A dilute three-dimensional Bose gas with one repulsive step

Spinless bosons fill space, with ħ = mass = 1 and a pair potential v(r) that is 0.25 up to r = 1 and 0 beyond. We bound the ground-state energy per particle, e, in the thermodynamic limit, at the densities n = 0.0005, n = 5×10⁻⁷, n = 5×10⁻¹² and n = 2×10⁻¹⁸.

Bounds on e are rounded outwards (lower ones down, upper ones up), and the gaps between them come from the printed numbers. Each k² is rounded down.

Solve ∇²f = vf outwards, with sinh(κr)/r and cosh(κr)/r, κ = √v: κ = 0.5 gives f′/f = 0.08198 at r = 1. Matching 1 − a/r gives the scattering length a = 0.08198/1.08198 = 0.07577. Energies marked * are in units of the dilute limit, 2πna. The mean field would give e* ≤ 1.100.

Dyson's lemma. If −∇²f + vf = k²f has f > 0 and f′ ≥ 0 up to R, then integrating along rays in the other particles' Voronoi cells gives H ≥ k²X/2, where X counts the particles with a neighbour within R. The others form a packing, so their share is at most √2/(nR³) (Hales), and e ≥ k²(1 − share)/2.

From above, take such an f with f′(b) just above 0, scaled to 1 from b on. Its product over pairs has e = (n/2)∫g(v − ½∇²ln f) (Jackson–Feenberg). The bracket is nonnegative, and as f ≤ 1 the pair distribution obeys g ≤ f²/(1 − h)², with h = n∫(1 − f²). So e ≤ e₂/(1 − h)², where e₂ = (n/2)∫(f′² + vf²).

Quantity | n = 0.0005 | n = 5×10⁻⁷ | n = 5×10⁻¹² | n = 2×10⁻¹⁸
na³ | 2.18×10⁻⁷ | 2.18×10⁻¹⁰ | 2.18×10⁻¹⁵ | 8.70×10⁻²²
R | 17 | 180 | 8800 | 1.2×10⁶
k² | 0.0000466 | 3.9×10⁻⁸ | 3.33×10⁻¹³ | 1.31×10⁻¹⁹
packed share | 0.576 | 0.485 | 0.415 | 0.409
e* ≥ | 0.0415 | 0.0421 | 0.0409 | 0.0406
b | 6 | 60 | 3000 | 400000
h | 0.00338 | 0.000344 | 8.57×10⁻⁶ | 6.10×10⁻⁸
e₂* | 1.01532 | 1.00152 | 1.0000 | 1.0000
e* ≤ | 1.0223 | 1.0023 | 1.0001 | 1.0001

Cells (Lieb–Yngvason). In Neumann cells of side ℓ, keep a share η of the kinetic energy, with gap Δ = ηπ²/(2ℓ²), and turn the rest into UX, with U = (1 − η)k²/2. In the constant state |0⟩ of p particles, let q be the chance that a pair is within R, and q₀ ≤ 1 its value without walls. Then ⟨X⟩ ≥ x = p(q/q₀)(1 − (1 − q₀)^(p−1)), and counting pairs gives ⟨X²⟩/⟨X⟩ ≤ w = min(p, p(p − 1)q[2 + (p − 2)(4q₀ + (p − 3)q)]/x). Since X ≥ X|0⟩⟨0|X/⟨X⟩, the cell's energy Eₚ is at least the smaller root of E² − (Δ + Uw)E + ΔUx, and E₁ = 0. If Eₚ ≥ μp − c up to a p at which Eₚ ≥ μp, superadditivity extends that to all p, and e ≥ μ − c/(nℓ³). The tables show a few p, and their x, w and Eₚ* use unrounded inputs.

n = 0.0005: ℓ = 19, R = 5.6, k² = 0.00132 and η = 0.31 give Δ* = 17.8, U* = 1.91 and q = 0.07514. Take μ* = 0.4873.
p | 2 | 3 | 8 | 13
x | 0.1503 | 0.4266 | 3.072 | 6.773
w | 2.000 | 2.567 | 8.000 | 13.00
Eₚ* | 0.2393 | 0.6589 | 3.538 | 6.351
Eₚ* − μ*p | −0.7353 | −0.803 | −0.3604 | 0.0161
The worst of all p ≤ 13 is p = 3, so e* ≥ 0.4873 − 0.803/3.4295, which certifies 0.253.

n = 5×10⁻⁷: ℓ = 260, R = 40, k² = 0.00000356 and η = 0.22 give Δ* = 67.5, U* = 5.83 and q = 0.01275. Take μ* = 0.8949.
p | 2 | 4 | 9 | 17 | 25
x | 0.02550 | 0.1507 | 0.8704 | 3.098 | 6.446
w | 2.000 | 2.181 | 3.124 | 6.260 | 11.69
Eₚ* | 0.1270 | 0.7464 | 4.203 | 13.47 | 22.40
Eₚ* − μ*p | −1.6628 | −2.8332 | −3.8511 | −1.7433 | 0.0275
The worst of all p ≤ 25 is p = 9, so e* ≥ 0.8949 − 3.8511/8.788, which certifies 0.456.

n = 5×10⁻¹²: ℓ = 19000, R = 1500, k² = 6.73×10⁻¹¹ and η = 0.072 give Δ* = 413, U* = 13.1 and q = 0.001883. Take μ* = 1.4536.
p | 2 | 17 | 34 | 73 | 111
x | 0.003766 | 0.5043 | 2.044 | 9.206 | 20.59
w | 2.000 | 2.558 | 4.270 | 12.84 | 27.99
Eₚ* | 0.046462 | 6.2057 | 24.947 | 104.63 | 188.67
Eₚ* − μ*p | −2.860738 | −18.5055 | −24.4754 | −1.4828 | 27.3204
The worst of all p ≤ 111 is p = 34, so e* ≥ 1.4536 − 24.4754/34.295, which certifies 0.739.

n = 2×10⁻¹⁸: ℓ = 4.4×10⁶, R = 130000, k² = 1.03×10⁻¹⁶ and η = 0.022 give Δ* = 5890, U* = 52.9 and q = 0.0001045. Take μ* = 1.807.
p | 2 | 85 | 170 | 432 | 693
x | 0.0002090 | 0.7426 | 2.975 | 19.01 | 48.28
w | 2.000 | 2.759 | 5.049 | 21.96 | 54.08
Eₚ* | 0.01086 | 38.58 | 154.4 | 974.6 | 2350
Eₚ* − μ*p | −3.60314 | −115.015 | −152.79 | 193.976 | 1097.749
The worst of all p ≤ 693 is p = 170, so e* ≥ 1.807 − 152.79/170.368, which certifies 0.910.

Result | n = 0.0005 | n = 5×10⁻⁷ | n = 5×10⁻¹² | n = 2×10⁻¹⁸
e* ≥, cells reoptimized for Temple's Ux(Δ − Uw)/(Δ − Ux) | 0.227 | 0.434 | 0.735 | 0.909
best gap/upper bound | 75% | 55% | 26% | 9.0%